A one-dimensional mixture of three Bose gases and one Fermi gas with contact repulsion

Spinless particles fill an infinite line, with ħ = 1, total density 1 and pair potentials λc δ(x − x′). We bound the ground-state energy per particle, E, at λ = 0.05, 0.2, 0.5 and 5.

Species | Density | Mass | c with A | c with B | c with C | c with D
A (boson) | 0.5 | 1 | 4 | 1 | 0 | 2
B (boson) | 0.1 | 1.25 | 1 | 4 | 1 | 0
C (boson) | 0.1 | 1 | 0 | 1 | 5 | 4
D (fermion) | 0.3 | 2 | 2 | 0 | 4 | –

Bounds on E and e(γ) are rounded outwards (lower ones down, upper ones up). Gaps come from the printed numbers.

A Lieb–Liniger gas of density n, inverse mass μ and coupling g has the energy density μn³e(γ)/2, with γ = g/(μn). Here e rises from γ at weak coupling to π²/3, and is enclosed from its integral equation, at the unrounded γ. The lowest state of any symmetry is bosonic, so this is a lower bound for any set of species that share μ and g. Split H into such pieces, where the μ's of those that hold a species add to at most its 1/mass, and the g's of those that hold a pair to at most its λc. The pieces' energies add to a lower bound. Like fermions never meet, so their coupling counts as ∞.

λ | Piece | n | μ | g | γ | e(γ) ≥ | Energy
0.05 | AB | 0.6 | 0.42 | 0.05 | 0.198 | 0.1634 | 0.00741
0.05 | AD | 0.8 | 0.11 | 0.1 | 1.14 | 0.7041 | 0.01983
0.05 | BC | 0.2 | 0.24 | 0.05 | 1.04 | 0.6593 | 0.00063
0.05 | CD | 0.4 | 0.063 | 0.2 | 7.94 | 2.140 | 0.00431
0.05 | A | 0.5 | 0.47 | 0.05 | 0.213 | 0.1740 | 0.00511
0.05 | B | 0.1 | 0.14 | 0.1 | 7.14 | 2.058 | 0.00014
0.05 | D | 0.3 | 0.327 | ∞ | ∞ | 3.289 | 0.01452
So E ≥ 0.0519.
0.2 | AB | 0.6 | 0.36 | 0.2 | 0.926 | 0.6023 | 0.0234
0.2 | AD | 0.8 | 0.32 | 0.4 | 1.56 | 0.8874 | 0.0727
0.2 | BC | 0.2 | 0.439 | 0.2 | 2.28 | 1.142 | 0.0020
0.2 | CD | 0.4 | 0.175 | 0.799 | 11.4 | 2.401 | 0.0134
0.2 | A | 0.5 | 0.32 | 0.2 | 1.25 | 0.7557 | 0.0151
0.2 | B | 0.1 | 0.001 | 0.4 | 4000 | 3.286 | 2×10⁻⁶
0.2 | C | 0.1 | 0.386 | 0.001 | 0.0259 | 0.02418 | 5×10⁻⁶
0.2 | D | 0.3 | 0.005 | ∞ | ∞ | 3.289 | 0.0002
So E ≥ 0.126. Unused coupling: CD 0.001.
0.5 | AB | 0.6 | 0.31 | 0.5 | 2.69 | 1.266 | 0.0424
0.5 | AD | 0.8 | 0.44 | 1 | 2.84 | 1.309 | 0.1474
0.5 | BC | 0.2 | 0.486 | 0.5 | 5.14 | 1.792 | 0.0035
0.5 | CD | 0.4 | 0.06 | 1.5 | 62.5 | 3.089 | 0.0059
0.5 | A | 0.5 | 0.25 | 0.5 | 4.00 | 1.584 | 0.0248
0.5 | B | 0.1 | 0.004 | 1 | 2500 | 3.284 | 7×10⁻⁶
0.5 | C | 0.1 | 0.454 | 0.5 | 11.0 | 2.377 | 0.0005
So E ≥ 0.224. Unused coupling: CD 0.5.
5 | AB | 0.6 | 0.5 | 5 | 16.7 | 2.630 | 0.1420
5 | AD | 0.8 | 0.5 | 10 | 25.0 | 2.823 | 0.3613
5 | BC | 0.2 | 0.3 | 5 | 83.3 | 3.137 | 0.0038
5 | C | 0.1 | 0.7 | 20 | 286 | 3.244 | 0.0011
So E ≥ 0.508. Unused coupling: AA 5, BB 10, CD 20.

From above, a group of species shares one Lieb–Liniger wavefunction, with μ averaged over its particles and g over its pairs. Groups that overlap are independent, and add the mean field λc n n′ for each two of their species. Separate domains divide the line; n is then the density inside one, and its energy is weighted by its share.

λ | Group | Domain (share) | n | μ | g | γ | e(γ) ≤ | Energy
0.05 | A | 1 (1) | 0.5 | 1 | 0.2 | 0.400 | 0.3030 | 0.01894
0.05 | B | 1 (1) | 0.1 | 0.8 | 0.2 | 2.50 | 1.212 | 0.00048
0.05 | C | 1 (1) | 0.1 | 1 | 0.25 | 2.50 | 1.212 | 0.00061
0.05 | D | 1 (1) | 0.3 | 0.5 | ∞ | ∞ | 3.290 | 0.02221
Mean field adds 0.02400, so E ≤ 0.0663.
0.2 | A | 1 (1) | 0.5 | 1 | 0.8 | 1.60 | 0.9024 | 0.0564
0.2 | B | 1 (1) | 0.1 | 0.8 | 0.8 | 10.0 | 2.311 | 0.0009
0.2 | C | 1 (1) | 0.1 | 1 | 1 | 10.0 | 2.311 | 0.0012
0.2 | D | 1 (1) | 0.3 | 0.5 | ∞ | ∞ | 3.290 | 0.0222
Mean field adds 0.0960, so E ≤ 0.177.
0.5 | A | 1 (1) | 0.5 | 1 | 2 | 4.00 | 1.585 | 0.0991
0.5 | B | 1 (1) | 0.1 | 0.8 | 2 | 25.0 | 2.824 | 0.0011
0.5 | CD | 1 (1) | 0.4 | 0.625 | ∞ | ∞ | 3.290 | 0.0658
Mean field adds 0.1800, so E ≤ 0.346.
5 | A | 1 (0.66) | 25/33 | 1 | 20 | 26.4 | 2.846 | 0.4083
5 | C | 1 (0.66) | 5/33 | 1 | 25 | 165 | 3.212 | 0.0037
5 | B | 2 (0.34) | 5/17 | 0.8 | 20 | 85.0 | 3.141 | 0.0109
5 | D | 2 (0.34) | 15/17 | 0.5 | ∞ | ∞ | 3.290 | 0.1921
So E ≤ 0.615.

Method | λ = 0.05 | λ = 0.2 | λ = 0.5 | λ = 5
E ≥, pieces of one species (0.03 s per λ) | 0.0422 | 0.080 | 0.123 | 0.211
E ≥, pieces of up to two species (0.07 s) | 0.0519 | 0.126 | 0.224 | 0.508
E ≥, pieces of up to three species (0.07 s) | 0.0519 | 0.126 | 0.224 | 0.508
E ≥, pieces of up to four species (0.07 s) | 0.0519 | 0.126 | 0.224 | 0.508
E ≤, all independent | 0.0663 | 0.177 | 0.364 | 2.612
E ≤, one group | 1.3653 | 1.366 | 1.366 | 1.366
E ≤, all apart | 0.1691 | 0.366 | 0.590 | 1.170
E ≤, best grouping | 0.0663 | 0.177 | 0.346 | 0.615
best gap/upper bound | 22% | 29% | 35% | 17%